Quantum Max Cut on a graph with 12 vertices and 21 edges, with weights

On 12 qubits, hᵢⱼ = (1 − SWAPᵢⱼ)/2 projects on a singlet. Bound the top eigenvalue λ of Σ w hᵢⱼ over the 21 edges:
w = 3 on 1–2, 1–10, 4–5, 5–7, 8–9
w = 2 on 1–12, 2–11, 3–4, 5–6
w = 1 on 2–3, 3–6, 3–7, 3–9, 4–11, 6–7, 7–8, 8–11, 9–10, 10–11, 10–12, 11–12

Bounds are rounded outwards (lower ones down, upper ones up). Percentages come from the printed bounds, and the share of λ that the matching achieves is rounded down.

Any state's score bounds λ from below. A maximum cut, {1,4,6,7,9,11} | {2,3,5,8,10,12}, misses 2–3, 4–11, 6–7, 10–12, and scores 31/2 as a product state. Singlets on the matching 1–10, 2–11, 3–4, 5–7, 8–9 leave 1/4 on the other edges, and score 13 + 22/4 = 18.5.

From above, a star of d edges has Σh ≤ (d+1)/2, so the positive parts of 2⟨h⟩ − 1 form a fractional matching. Its dual, yᵢ + yⱼ ≥ w with y = 3 on {8}, 2 on {1,5} and 1 on {2,3,4,7,10,11} (0 elsewhere), gives λ ≤ (35 + 13)/2 = 24.

Squares of Hermitian operators are nonnegative, and expand by h² = h and {hᵢⱼ, hᵢₖ} = (hᵢⱼ + hᵢₖ − hⱼₖ)/2. Images are under (1 5)(2 4)(3 11)(6 12)(7 10)(8 9).
  (6 − 3h₁,₂ − 4h₁,₁₀ − 2h₁,₁₂)² = 36 − 18h₁,₂ − 22h₁,₁₀ − 13h₁,₁₂ − 6h₂,₁₀ − 3h₂,₁₂ − 4h₁₀,₁₂, weight 23, 2 images
  (8 − 4h₁,₂ − 5h₁,₁₀ − 3h₁,₁₂)² = 64 − 32h₁,₂ − 37.5h₁,₁₀ − 25.5h₁,₁₂ − 10h₂,₁₀ − 6h₂,₁₂ − 7.5h₁₀,₁₂, weight 9, 2 images
  (7 − 4(h₁,₂ + h₂,₁₁) − 2h₂,₃)² = 49 − 28(h₁,₂ + h₂,₁₁) − 16h₂,₃ − 4(h₁,₃ + h₃,₁₁) − 8h₁,₁₁, weight 9, 2 images
  (10 − 2h₂,₃ − 5h₃,₄ − 4(h₃,₆ + h₃,₇) − h₃,₉)² = 100 − 22h₂,₃ − 47.5h₃,₄ − 40(h₃,₆ + h₃,₇) − 11.5h₃,₉ − 5h₂,₄ − 4(h₂,₆ + h₂,₇) − h₂,₉ − 10(h₄,₆ + h₄,₇) − 2.5h₄,₉ − 8h₆,₇ − 2(h₆,₉ + h₇,₉), weight 8, 2 images
  (7 − 2h₃,₉ − 5h₈,₉ − 3h₉,₁₀)² = 49 − 16h₃,₉ − 32.5h₈,₉ − 22.5h₉,₁₀ − 5h₃,₈ − 3h₃,₁₀ − 7.5h₈,₁₀, weight 14, 2 images
  (3 − 2(h₁,₁₀ + h₁,₁₂ + h₁₀,₁₂))² = 9 − 6(h₁,₁₀ + h₁,₁₂ + h₁₀,₁₂), weight 18, 2 images
The weighted sum is ≥ 0, with constant 2×23×36 + 2×9×64 + 2×9×49 + 2×8×100 + 2×14×49 + 2×18×9 = 6986. Dropping non-edges, each coefficient of −h should reach 318w:
  1–2, 4–5: 23×18 + 9×32 + 9×28 = 954
  1–10, 5–7: 23×22 + 9×37.5 + 18×6 = 951.5, short by 2.5 each
  1–12, 5–6: 23×13 + 9×25.5 + 18×6 = 636.5
  2–3, 4–11: 9×16 + 8×22 = 320
  2–11, 3–4: 9×28 + 8×47.5 = 632, short by 4 each
  3–6, 11–12: 8×40 = 320
  3–7, 10–11: 8×40 = 320
  3–9, 8–11: 8×11.5 + 14×16 = 316, short by 2 each
  6–7, 10–12: 23×4 + 9×7.5 + 8×8 + 18×6 = 331.5
  7–8, 9–10: 14×22.5 = 315, short by 3 each
  8–9: 2×14×32.5 = 910, short by 44
Since h ≤ 1, λ ≤ (6986 + 67)/318 < 22.1793.

Diagonalization certifies 21.1148 ≤ λ ≤ 21.1149. Measured from the lower end, the stars are 14% off and these squares 5.0%. At level k of a hierarchy, a semidefinite program finds the best sum of squares of degree-k polynomials in Paulis or swaps:
  Pauli level 1 (36 moments): λ ≤ 30.0399, 42% off
  swap level 1 (801 moments, 0.4 s): λ ≤ 21.2602, 0.69% off
  Pauli level 2 (801 moments, 0.8 s): λ ≤ 21.1734, 0.28% off

Uncertified ⟨h⟩ at swap level 1 (in brackets, the top eigenstate), for one edge of each symmetry class: 0.65 (0.65) on 1–2, 0.74 (0.76) on 1–10, 0.55 (0.55) on 1–12, 0.43 (0.40) on 2–3, 0.74 (0.73) on 2–11, 0.57 (0.58) on 3–6, 0.58 (0.61) on 3–7, 0.37 (0.35) on 3–9, 0.07 (0.03) on 6–7, 0.47 (0.36) on 7–8, 0.90 (0.96) on 8–9.

Total spin 6 scores 0. For each lower total spin S, the top eigenvalue, and its bound from swap level 1 with ⟨hS²⟩ = S(S+1)⟨h⟩ imposed:
  S = 5, irrep [11,1], dimension 12 − 1 = 11: 6.091; bound 6.186
  S = 4, irrep [10,2], dimension 66 − 12 = 54: 11.962; bound 12.157
  S = 3, irrep [9,3], dimension 220 − 66 = 154: 16.032; bound 16.474
  S = 2, irrep [8,4], dimension 495 − 220 = 275: 18.841; bound 19.514
  S = 1, irrep [7,5], dimension 792 − 495 = 297: 21.115; bound 21.246
  S = 0, irrep [6,6], dimension 924 − 792 = 132: 20.964; bound 21.116
Only S = 0 and 1 have bounds reaching λ.

By the printed squares alone, the matching achieves 18.5/22.1793 ≥ 83.4% of λ.